An electron in a nanocrystal of cubic symmetry with 48 facets

In nm, the crystal is cut out by 2x + y ≤ 10 and 3x + y + z ≤ 15, with their images under every permutation and sign change of x, y and z. Bound the lowest eigenvalue λ of the continuum −∇² with hard walls, and the confinement energy 38.1λ/m meV for an effective mass of m = 0.1 electron masses.

Bounds are rounded outwards (lower ones down, upper ones up). Gaps, percentages and energies in meV come from the printed bounds.

facet | copies | corners | area | distance from (0, 0, 0) | copies×area/distance
2x + y = 10 | 24 | (10/3, 10/3, −5/3), (10/3, 10/3, 5/3), (5, 0, 0) | 25√5/9 | 2√5 | 100/3
3x + y + z = 15 | 24 | (5, 0, 0), (10/3, 10/3, 5/3), (3, 3, 3), (10/3, 5/3, 10/3) | 5√11/3 | 15√11/11 | 88/3

The volume is 2000/9 + 200 = 3800/9, and a ball of that volume has a lower level (Faber–Krahn), so λ ≥ 0.4556. A trial state that is constant on scaled copies of the surface gives λ ≤ π²Σ(area/distance)/(3×volume) ≈ π²×62.667/(3×422.22), at most 0.4883.

The section at height z or −z has the area S = 200/3 − 3z² for 0 ≤ z ≤ 5/3, 75 − 10z for 5/3 ≤ z ≤ 3, −150 + 140z − 25z² for 3 ≤ z ≤ 10/3 and 350 − 140z + 14z² for 10/3 ≤ z ≤ 5. By Faber–Krahn in the plane it costs at least V = (2.4048255…)²π/S, so the lowest level of −f″ + Vf is a lower bound. With each slab's least V, integrate −f″ + Vf = 0.421f downwards from f(5) = 0:

down to z | largest S | V ≥ | −f′/f
4.75 | 0.8750 | 20.7 | 5.56
4.5 | 3.500 | 5.19 | 2.93
4.25 | 7.875 | 2.30 | 1.98
4 | 14.00 | 1.29 | 1.48
3.75 | 21.88 | 0.830 | 1.16
3.5 | 31.50 | 0.576 | 0.927
3.25 | 40.94 | 0.443 | 0.757
3 | 45.00 | 0.403 | 0.633
2.75 | 47.50 | 0.382 | 0.538
2.5 | 50.00 | 0.363 | 0.461
2.25 | 52.50 | 0.346 | 0.397
2 | 55.00 | 0.330 | 0.340
1.75 | 57.50 | 0.315 | 0.289
1.5 | 59.92 | 0.303 | 0.242
1.25 | 61.98 | 0.293 | 0.198
1 | 63.67 | 0.285 | 0.156
0.75 | 64.98 | 0.279 | 0.116
0.5 | 65.92 | 0.275 | 0.077
0.25 | 66.48 | 0.273 | 0.039
0 | 66.67 | 0.272 | 0.0017

With no node and f still growing at the middle, λ ≥ 0.421. Among states even under x → −x, y → −y and z → −z, Liu's Crouzeix–Raviart bound (11490 faces) puts the first two levels above 0.441 and 1.35. Given the second, Lehmann–Goerisch turns each Ritz upper bound into a lower one, here with polynomials on 84 tetrahedra:

degree | functions | lower | upper | gap/upper | time
2 | 106 | 0.457 | 0.472 | 3.2% | 20 ms
3 | 360 | 0.46157 | 0.46221 | 0.14% | 40 ms
4 | 860 | 0.46176 | 0.46193 | 0.037% | 0.1 s
6 | 2934 | 0.461825 | 0.461856 | 0.0067% | 0.7 s

With 0.461825 ≤ λ ≤ 0.461856, the energy is 175.955 to 175.968 meV, of which Faber–Krahn proves 99% and the slices 91%. The lowest level that is odd under x → −x lies in [0.94361, 0.94406], by the same method, so it is 183.54 to 183.74 meV higher.